The bottom of a frustrated band on an infinite decorated chain of four sites per cell

The operator cᵢ† puts a particle on site i. H is the sum of h over all shifts of the site numbers by multiples of 4. Enclose the lowest one-particle energy E₀ for
  (a) h = (−c₁†c₃ − c₂†c₃ − c₂†c₄ − c₂†c₆ + 2c₄†c₇ + h.c.) + 2c₄†c₄
  (b) h = (2c₁†c₃ + 2c₂†c₃ − 2c₂†c₄ + 2c₂†c₆ + c₄†c₇ + h.c.) + c₁†c₁ + 2c₂†c₂ + 2c₃†c₃ + 2c₄†c₄
  (c) h = (−c₁†c₃ − 2c₂†c₃ + c₂†c₄ − c₂†c₆ − c₄†c₇ + h.c.) − c₂†c₂ + 2c₃†c₃ − c₄†c₄
  (d) h = (−c₁†c₃ − c₂†c₃ + c₂†c₄ + c₂†c₆ + c₄†c₇ + h.c.)

Bounds are rounded outwards (lower ones down, upper ones up). Percentages come from the rounded numbers as printed.

(a) For amplitudes that gain a phase z = exp(ik) per cell, H becomes
  [0, 0, −1, 0]
  [0, −z − z⁻¹, −1, −1]
  [−1, −1, 0, 2z⁻¹]
  [0, −1, 2z, 2]
Making every hopping negative can only lower E₀, as replacing ψ by |ψ| shows. The least ratio Hψ/ψ of any positive ψ is then a lower bound (Barta). With all hoppings negative and z = 1, (1, 4, 3, 2) goes to (−3, −13, −9, −6), so E₀ ≥ −13/4 = −3.25.

With the true signs, and x = cos k in [−1, 1], the leading minors of H + 2.5 are
  2.5
  −5x + 6.25 ≥ 1.25, least at x = 1
  −10.5x + 10.625 ≥ 0.125, least at x = 1
  −17.25x + 17.5625 ≥ 0.3125, least at x = 1
The last is never negative and the others are positive, so by Sylvester's criterion E₀ ≥ −2.5. But det(H + 2.4) = −13.088x + 11.9056 is −1.1824 at x = 1, so a level lies below −2.4.

Hence −2.5 ≤ E₀ ≤ −2.4, a gap of 3.4% of the upper bound's depth below the spectrum's mean (at 1/2). Numerically (uncertified) E₀ ≈ −2.4816, so the upper bound has 82% of the slack.

(b) Now H(z) is
  [1, 0, 2, 0]
  [0, 2 + 2z + 2z⁻¹, 2, −2]
  [2, 2, 2, z⁻¹]
  [0, −2, z, 2]
With all hoppings negative and z = 1, (1, 4, 2, 2) goes to (−3, −16, −8, −6), so E₀ ≥ −4.

With the true signs, the leading minors of H + 3.4 are
  4.4
  17.6x + 23.76 ≥ 6.16, least at x = −1
  79.04x + 89.104 ≥ 10.064, least at x = −1
  374.016x + 378.3616 ≥ 4.3456, least at x = −1
So E₀ ≥ −3.4. But det(H + 3.3) = 346.748x + 338.7011 is −8.0469 at x = −1, so a level lies below −3.3.

Hence −3.4 ≤ E₀ ≤ −3.3, a gap of 2.0% of the upper bound's depth below the spectrum's mean (at 7/4). Numerically E₀ ≈ −3.3664, so the upper bound has 66% of the slack.

(c) Now H(z) is
  [0, 0, −1, 0]
  [0, −1 − z − z⁻¹, −2, 1]
  [−1, −2, 2, −z⁻¹]
  [0, 1, −z, −1]
With all hoppings negative and z = 1, (1, 7, 3, 3) goes to (−3, −30, −12, −13), so E₀ ≥ −13/3 ≥ −4.34.

With the true signs, the leading minors of H + 3.9 are
  3.9
  −7.8x + 11.31 ≥ 3.51, least at x = 1
  −44.02x + 48.229 ≥ 4.209, least at x = 1
  −104.258x + 106.5441 ≥ 2.2861, least at x = 1
So E₀ ≥ −3.9. But det(H + 3.8) = −95.024x + 90.7136 is −4.3104 at x = 1, so a level lies below −3.8.

Hence −3.9 ≤ E₀ ≤ −3.8, a gap of 2.6% of the upper bound's depth below the spectrum's mean (at 0). Numerically E₀ ≈ −3.8672, so the upper bound has 67% of the slack.

(d) Now H(z) is
  [0, 0, −1, 0]
  [0, z + z⁻¹, −1, 1]
  [−1, −1, 0, z⁻¹]
  [0, 1, z, 0]
With all hoppings negative and z = 1, (1, 5, 3, 3) goes to (−3, −16, −9, −8), so E₀ ≥ −16/5 = −3.2.

With the true signs, the leading minors of H + 2.6 are
  2.6
  5.2x + 6.76 ≥ 1.56, least at x = −1
  11.52x + 12.376 ≥ 0.856, least at x = −1
  19.552x + 19.6576 ≥ 0.1056, least at x = −1
So E₀ ≥ −2.6. But det(H + 2.5) = 16.25x + 15.0625 is −1.1875 at x = −1, so a level lies below −2.5.

Hence −2.6 ≤ E₀ ≤ −2.5, a gap of 4.0% of the upper bound's depth below the spectrum's mean (at 0). Numerically E₀ ≈ −2.5929, so the upper bound has 93% of the slack.